A characteristic polynomial for the spin-1 XXZ model on a star with three arms

The bonds ⟨ij⟩ are 1–2, 1–3, 1–4. H = Σ J [SᵢˣSⱼˣ + SᵢʸSⱼʸ + Δ SᵢᶻSⱼᶻ], in the sector whose total Sᶻ is N below its maximum. Enclose the lowest eigenvalue E₀ for
  (a) N = 2; J = 2; Δ = 2
  (b) N = 2; J = 2; Δ = −2
  (c) N = 2; J = 2; Δ = 1
  (d) N = 2; J = 2; Δ = −1/2

Bounds are rounded outwards (lower ones down, upper ones up). Percentages come from the rounded numbers as printed.

(a) Turn site 1 by π about z, which reverses the sign of the transverse terms (Marshall). Label each site by its number m of steps down from Sᶻ = 1, and write each coefficient as ψ times the root of the product of the binomial coefficients C(2, m). No off-diagonal element is positive, so by Perron–Frobenius some ground state is nonnegative and has every symmetry. Up to the site permutations (2 3 4) and (2 3), the amplitudes (with their weights) are ψ₁ on 2000 (1), ψ₂ on 1100 (12), ψ₃ on 0200 (3), ψ₄ on 0110 (12). The weight w counts the configurations that share an amplitude, times that product. H is symmetric for the squared norm Σ wψ², and ⟨H⟩ = Σ wψ(Hψ)/Σ wψ². On the amplitudes, H acts as
  (Hψ)₁ = −12ψ₁ − 12ψ₂
  (Hψ)₂ = −ψ₁ − ψ₃ − 4ψ₄
  (Hψ)₃ = −4ψ₂ + 4ψ₃
  (Hψ)₄ = −4ψ₂ + 4ψ₄
The sums of the principal minors, size by size, are −12 + 4 + 4 = −4; −12 − 48 − 48 − 4 − 16 + 16 = −112; 144 − 192 − 80 = −128; 768. So q(x) = det(x − H) = x⁴ + 4x³ − 112x² + 128x + 768 = (x − 4)(x³ + 8x² − 80x − 192).

Expand about a whole number just below the spectrum: q(−14 + u) = u⁴ − 52u³ + 896u² − 5360u + 4464. The roots u are real because H is Hermitian, and positive because the signs alternate. With cₖ the coefficient of uᵏ, Σ 1/u = −c₁/c₀ and Σ 1/u² = (c₁² − 2c₀c₂)/c₀², and each sum exceeds the term of the lowest root. Σ 1/u = 335/279 gives E₀ ≥ −13.1672 (Newton's step), and Σ 1/u² = (5360² − 2·4464·896)/4464² gives E₀ ≥ −14 + 4464/√20730112 ≥ −13.0196. The quotient of the sums is a weighted mean of the roots, so E₀ ≤ −14 + 5360·4464/20730112 ≤ −12.8457. The trial state ψ = (12, 1, 0, 0) has Hψ = (−156, −12, −4, −4) and ⟨H⟩ = (−1872 − 144)/(144 + 12) = −168/13 ≤ −12.9230.

Hence −13.0196 ≤ E₀ ≤ −12.9230, a gap of 10% of the trial energy's depth below the best unsymmetrized configuration (at −12). Numerically (uncertified) E₀ ≈ −13.0137, so the upper bound has 94% of the slack.

(b) Now
  (Hψ)₁ = 12ψ₁ − 12ψ₂
  (Hψ)₂ = −ψ₁ − ψ₃ − 4ψ₄
  (Hψ)₃ = −4ψ₂ − 4ψ₃
  (Hψ)₄ = −4ψ₂ − 4ψ₄
The minors add to 12 − 4 − 4 = 4; −12 − 48 − 48 − 4 − 16 + 16 = −112; −144 + 192 + 80 = 128; 768. So q(x) = x⁴ − 4x³ − 112x² − 128x + 768 = (x + 4)(x³ − 8x² − 80x + 192).

Now q(−8 + u) = u⁴ − 36u³ + 368u² − 1152u + 768. Σ 1/u = 3/2 gives E₀ ≥ −7.3334, and Σ 1/u² = (1152² − 2·768·368)/768² gives E₀ ≥ −8 + 768/√761856 ≥ −7.1202. Their quotient gives E₀ ≤ −8 + 1152·768/761856 ≤ −6.8387. The trial state ψ = (2, 3, 4, 4) has Hψ = (−12, −22, −28, −28) and ⟨H⟩ = (−24 − 792 − 336 − 1344)/(4 + 108 + 48 + 192) = −78/11 ≤ −7.0909.

Hence −7.1202 ≤ E₀ ≤ −7.0909, a gap of 0.95% of the trial energy's depth below the best unsymmetrized configuration (at −4). Numerically E₀ ≈ −7.0935, so the lower bound has 91% of the slack.

(c) Now
  (Hψ)₁ = −6ψ₁ − 12ψ₂
  (Hψ)₂ = −ψ₁ − ψ₃ − 4ψ₄
  (Hψ)₃ = −4ψ₂ + 2ψ₃
  (Hψ)₄ = −4ψ₂ + 2ψ₄
The minors add to −6 + 2 + 2 = −2; −12 − 12 − 12 − 4 − 16 + 4 = −52; 72 − 24 − 40 = 8; 192. So q(x) = x⁴ + 2x³ − 52x² − 8x + 192 = (x − 6)(x − 2)(x + 2)(x + 8). The lowest root is E₀ = −8.

(d) Now
  (Hψ)₁ = 3ψ₁ − 12ψ₂
  (Hψ)₂ = −ψ₁ − ψ₃ − 4ψ₄
  (Hψ)₃ = −4ψ₂ − ψ₃
  (Hψ)₄ = −4ψ₂ − ψ₄
The minors add to 3 − 1 − 1 = 1; −12 − 3 − 3 − 4 − 16 + 1 = −37; −36 + 3 + 20 = −13; 48. So q(x) = x⁴ − x³ − 37x² + 13x + 48 = (x + 1)(x³ − 2x² − 35x + 48).

Now q(−6 + u) = u⁴ − 25u³ + 197u² − 515u + 150. The roots u are real because H is Hermitian, and positive because the signs alternate. With cₖ the coefficient of uᵏ, Σ 1/u = −c₁/c₀ and Σ 1/u² = (c₁² − 2c₀c₂)/c₀², and each sum exceeds the term of the lowest root. Σ 1/u = 103/30 gives E₀ ≥ −5.7088, and Σ 1/u² = (515² − 2·150·197)/150² gives E₀ ≥ −6 + 150/√206125 ≥ −5.6697. Their quotient gives E₀ ≤ −6 + 515·150/206125 ≤ −5.6252. The trial state ψ = (8, 6, 5, 5) has Hψ = (−48, −33, −29, −29) and ⟨H⟩ = (−384 − 2376 − 435 − 1740)/(64 + 432 + 75 + 300) = −4935/871 ≤ −5.6659.

Hence −5.6697 ≤ E₀ ≤ −5.6659, a gap of 0.081% of the trial energy's depth below the best unsymmetrized configuration (at −1). Numerically E₀ ≈ −5.66843, so the upper bound has 67% of the slack.